The π–π dispersion coefficient between arsabenzene and bromobenzene

Arsabenzene, C₅H₅As, is the planar ring As–CH–CH–CH–CH–CH, numbered 1 to 6 in that order. The ring atoms lie on a circle in the yz plane, with z pointing from its centre to As1 and numbers increasing from +z towards +y, and outside bonds are radial. Its bonds, and their symmetric copies, are As1–C2 = 1.86, C2–C3 = 1.40, C3–C4 = 1.40 and C–H = 1.09 Å. It is described by 6 π electrons (62 more are frozen) in 6 orbitals: π₁² π₂² π₃² of Hartree–Fock (RHF) in cc-pVDZ, and the 3 virtual π combinations closest to the STO-3G space.

Bromobenzene, C₆H₅Br, is the planar ring C(Br)–CH–CH–CH–CH–CH, numbered 1 to 6 in that order, with Br7 on C1. The ring atoms lie on a circle in the yz plane, with z pointing from its centre to C1 and numbers increasing from +z towards +y, and outside bonds are radial. Its bonds, and their symmetric copies, are C1–C2 = 1.40, C2–C3 = 1.40, C3–C4 = 1.40, C1–Br7 = 1.91 and C–H = 1.09 Å. It is described by 8 π electrons (68 more are frozen) in 7 orbitals: π₁² π₂² π₃² π₄² of Hartree–Fock (RHF) in cc-pVDZ, and the 3 virtual π combinations closest to the STO-3G space.

Each is in the lowest totally symmetric singlet state of its Coulomb Hamiltonian, whose rounded integrals define a finite-basis problem. Let s and ω be the squared transition dipoles along an axis i and the excitation energies of arsabenzene, s′ and ω′ those of bromobenzene along j, and X_ij = Σss′/(ω + ω′). Bound the dispersion energy −C₆/R⁶ in atomic units from moments of the two spectra. Bounds are rounded outwards. Widths are taken from the printed bounds; other table entries, intermediate steps and diagnostics use unrounded values.

As exceptions, the intervals for C₆, the geometric mean and Tang's rule come from other printed intervals. So does any percentage after “at least”, which is rounded down.

In each energy, 1/(ω + ω′) has derivatives of alternating sign. So Gauss's rule from k Lanczos steps (a₁ is the mean ω, b₁ its spread) bounds X from below, and Radau's, with one more line at the gap Δ, from above. The ground states and gaps come from untimed diagonalizations, and are then verified. Each row gives a spectrum's main excitation, its moments, and both rules as strengths at energies (π orbitals give no dipole along x):
spectrum | largest part | Δ | Σs | a₁ | b₁ | Radau, k = 1 | a₂ | Gauss, k = 2
arsabenzene, z | 54% π₃ → π₄ | 0.294 | 5.457 | 0.3789 | 0.0927 | 2.968 at 0.2940, 2.489 at 0.4802 | 0.6149 | 4.874 at 0.3468, 0.583 at 0.6470
arsabenzene, y | 47% π₃ → π₅ | 0.207 | 4.858 | 0.3972 | 0.0626 | 0.474 at 0.2070, 4.384 at 0.4178 | 0.8223 | 4.759 at 0.3882, 0.099 at 0.8313
bromobenzene, z | 51% π₄ → π₅ | 0.373 | 5.092 | 0.4245 | 0.0654 | 3.142 at 0.3730, 1.950 at 0.5074 | 0.9036 | 5.002 at 0.4157, 0.090 at 0.9124
bromobenzene, y | 46% π₃ → π₅ | 0.239 | 4.414 | 0.4377 | 0.0665 | 0.445 at 0.2390, 3.969 at 0.4600 | 0.9008 | 4.328 at 0.4283, 0.086 at 0.9102

The gaps alone give X_zz ≤ 5.457×5.092/(0.294 + 0.373) ≈ 41.7, and the means give X_zz ≥ 5.457×5.092/(0.3789 + 0.4245) ≈ 34.5. The two-line Radau spectra give X_zz ≤ 2.968×3.142/0.6670 + 2.968×1.950/0.8014 + 2.489×3.142/0.8532 + 2.489×1.950/0.9876 ≈ 35.3, and the Gauss ones X_zz ≥ 4.874×5.002/0.7625 + 4.874×0.090/1.2592 + 0.583×5.002/1.0627 + 0.583×0.090/1.5594 ≈ 35.0. Averaged over orientations, C₆ = ⅔(X_zz + X_zy + X_yz + X_yy).
k | Lanczos ms | X_zz | X_zy | X_yz | X_yy | C₆ | width/middle
1 | 0.8 | [34.58, 35.29] | [29.49, 30.16] | [30.10, 30.52] | [25.68, 26.09] | [79.9, 81.4] | 1.9%
2 | 1 | [35.096, 35.131] | [29.926, 29.957] | [30.341, 30.355] | [25.887, 25.899] | [80.833, 80.895] | 0.077%
3 | 2 | [35.1224, 35.1249] | [29.9481, 29.9504] | [30.3488, 30.3499] | [25.8928, 25.8939] | [80.8747, 80.8794] | 0.0058%

From k = 2, taking only arsabenzene to k = 3 closes 65% of the unrounded width, and taking only bromobenzene there closes 28%.

At a fixed orientation, the pair of axes along the separation (listed first) counts four times and each transverse pair once. For example:
axes of arsabenzene | parallel axes of bromobenzene | C₆ | k = 3
x, y, z | x, y, z | X_yy + X_zz | [61.0152, 61.0188]
x, y, z | x, z, y | X_yz + X_zy | [60.2969, 60.3003]
x, y, z | z, x, y | X_zy | [29.9481, 29.9504]
x, y, z | y, x, z | X_zz | [35.1224, 35.1249]
z, x, y | x, y, z | X_yz | [30.3488, 30.3499]
z, x, y | x, z, y | X_yy | [25.8928, 25.8939]
z, x, y | z, x, y | X_yy + 4X_zz | [166.382, 166.394]

With up to 14 steps, the like pairs' coefficients are C in [93.125, 93.126] (arsabenzene) and C′ in [70.509, 70.510] (bromobenzene). Their geometric mean, [81.031, 81.033], is an upper bound by Cauchy–Schwarz, and is at least 0.18% too high. With the mean polarizabilities α in [18.303, 18.304] and α′ in [14.898, 14.899], Tang's rule 2CC′/(Cα′/α + C′α/α′) gives [80.851, 80.854], at least 0.025% too low.